Two qubits with antisymmetric exchange, and one mode with longitudinal coupling

With Pauli matrices X, Y, Z and an untruncated oscillator a, in units of a's quantum,
H = X₁Z₂ − Z₁X₂ + a†a + (Z₁ + Z₂)(a + a†).
Bound the ground energy E from below, by sums of squares and by constraints on the ground state's moments.

Bounds are rounded outwards (lower ones down, upper ones up). Gaps and percentages come from the printed numbers, unless stated otherwise.

H is real and commutes with Y₁Y₂(−1)^(a†a). A Ritz state with up to 20 quanta gives E ≤ −4.26782, which is S ≈ 2.27 below the uncoupled level at −2.000. Dropping the square A†A with A = Z₁ + Z₂ + a leaves −2 + X₁Z₂ − Z₁X₂ − 2Z₁Z₂, so E ≥ −4.8285, a gap of 0.25 S.

Any other squares A†A may be dropped too, if what remains acts on the qubits alone. Letting A combine a, a† and qubit operators of the same symmetry gives −4.3651, closing 83% of that gap. Further terms in A, the best pair first, with the runners-up in brackets:
Z₁Z₂a and Z₁Z₂a†: −4.2832, 97% closed (in their place, the pair with Y₁Y₂a would reach about −4.3198 and that with X₁X₂a −4.3231).

Pruned and rounded, such a certificate is H = R + Σ Qᵢⱼvᵢ†vⱼ, with Q positive semidefinite and given by its lower triangle:
v = (X₁, Z₁, X₂, Z₂, iY₁Z₂, iZ₁Y₂, a, a†, Z₁Z₂a, Z₁Z₂a†),
Q = [0.12; 0.106, 1.183; 0.048, −0.162, 0.12; 0.162, 0.817, −0.106, 1.183; 0.075, 0.162, 0.075, 0.106, 0.12; 0.075, −0.106, 0.075, −0.162, 0.048, 0.12; 0.067, 0.5, −0.067, 0.5, 0.067, −0.067, 0.25; −0.067, 0, 0.067, 0, 0.067, −0.067, 0, 0.25; 0.067, 0.5, −0.067, 0.5, 0.067, −0.067, 0.25, 0, 0.25; 0.067, 0, −0.067, 0, −0.067, 0.067, 0, −0.25, 0, 0.25].
Expanding reproduces H's terms with oscillators, here up to adjoints:
Z₁a: 0.5 + 0.5 = 1
Z₂a: 0.5 + 0.5 = 1
a†a: 0.25 + 0.25 + 0.25 + 0.25 = 1
X₁a: 0.067 − 0.067 + 0.067 − 0.067 = 0
X₂a: −0.067 + 0.067 − 0.067 + 0.067 = 0
iY₁Z₂a: −0.067 + 0.067 − 0.067 + 0.067 = 0
iZ₁Y₂a: 0.067 − 0.067 + 0.067 − 0.067 = 0
Z₁Z₂a†a: 2·0.25 − 2·0.25 = 0
What remains is R = −3.346 − 0.192X₁X₂ + 0.352(X₁Z₂ − Z₁X₂) − 0.3Y₁Y₂ − 0.834Z₁Z₂, whose lowest eigenvalue gives E ≥ −4.291. This short version closes 96% of the first gap.

Allowing every A that is linear in the oscillator is the same as minimizing ⟨H⟩ over moments of degree 2 with all ⟨A†A⟩ ≥ 0, and gives −4.2824. An eigenstate also has ⟨[H, O]⟩ = 0, which that optimum violates. Of the most violated cases, these four gain most, with shares from unrounded bounds:
[H, X₂a] = iY₂ − Z₁X₂ − X₂a + 2iX₁Y₂a + 2i(Y₂a² + Y₂a†a) has the mean 0.38. Imposed alone, it closes 32% of what is left.
[H, X₁a] = iY₁ − X₁Z₂ − X₁a − 2iY₁X₂a + 2i(Y₁a² + Y₁a†a) has the mean −0.38. Imposed alone, it closes 32% of what is left.
[H, Z₁Z₂a²] = −2(Z₁a + Z₂a) − 2i(Y₁a² − Y₂a²) − 2Z₁Z₂a² has the mean 0.46. Imposed alone, it closes 14% of what is left.
[H, iZ₁Y₂a] = −iY₂ + Z₁X₂ + 2Z₂a − iZ₁Y₂a + 2(Z₁X₂a² + Z₁X₂a†a) has the mean 0.38. Imposed alone, it closes 5.1% of what is left.
A ground state has ⟨O†[H, O]⟩ ≥ 0 as well, since O cannot lower its energy. One case limits the fourth moment:
O = a²: ⟨2(Z₁a†²a + Z₂a†²a) + 2a†²a²⟩ ≤ 0.

In the table O runs over the products whose commutator fits the degree, and ⟨Oᵢ†[H, Oⱼ]⟩ is a positive matrix.
constraints | moments | lower bound | gap/S | time
degree 2: squares | 27 | −4.2824 | 0.0064 | 20 ms
and [H, O] | 27 | −4.2712 | 0.0015 | 20 ms
and O†[H, O] | 27 | −4.2706 | 0.0012 | 40 ms
degree 4: squares alone | 65 | −4.2824 | 0.0064 | 50 ms
and O†[H, O] for O = a² | 65 | −4.2741 | 0.0028 | 30 ms
and [H, O] | 65 | −4.2691 | 5.6e-4 | 40 ms
and O†[H, O] | 65 | −4.26797* | 6.6e-5 | 0.1 s
*Proved, but the solver was too inaccurate to tell whether these constraints give more.
Squares of degree 4 alone gain nothing, as their quartic terms cannot cancel. The solver's residuals are bounded with the ground state's ‖aᵏψ‖ ≤ 2ᵏ, which follows from taking those powers for O. Maximizing ⟨H⟩ under the last row's constraints gives E ≤ −4.26686 with no trial state.

With ⟨H⟩ held below the Ritz bound, the sixth row encloses these moments of the equal mixture of ground states:
moment | first row's optimum (uncertified) | proved
⟨X₁Z₂⟩ | −0.282 | [−0.277, −0.267]
⟨Z₁X₂⟩ | 0.282 | [0.267, 0.277]
⟨Z₁a⟩ | −1.842 | [−1.86, −1.83]
⟨Z₂a⟩ | −1.842 | [−1.86, −1.83]
⟨a²⟩ | 3.684 | [3.66, 3.72]
⟨a†a⟩ | 3.650 | [3.61, 3.70]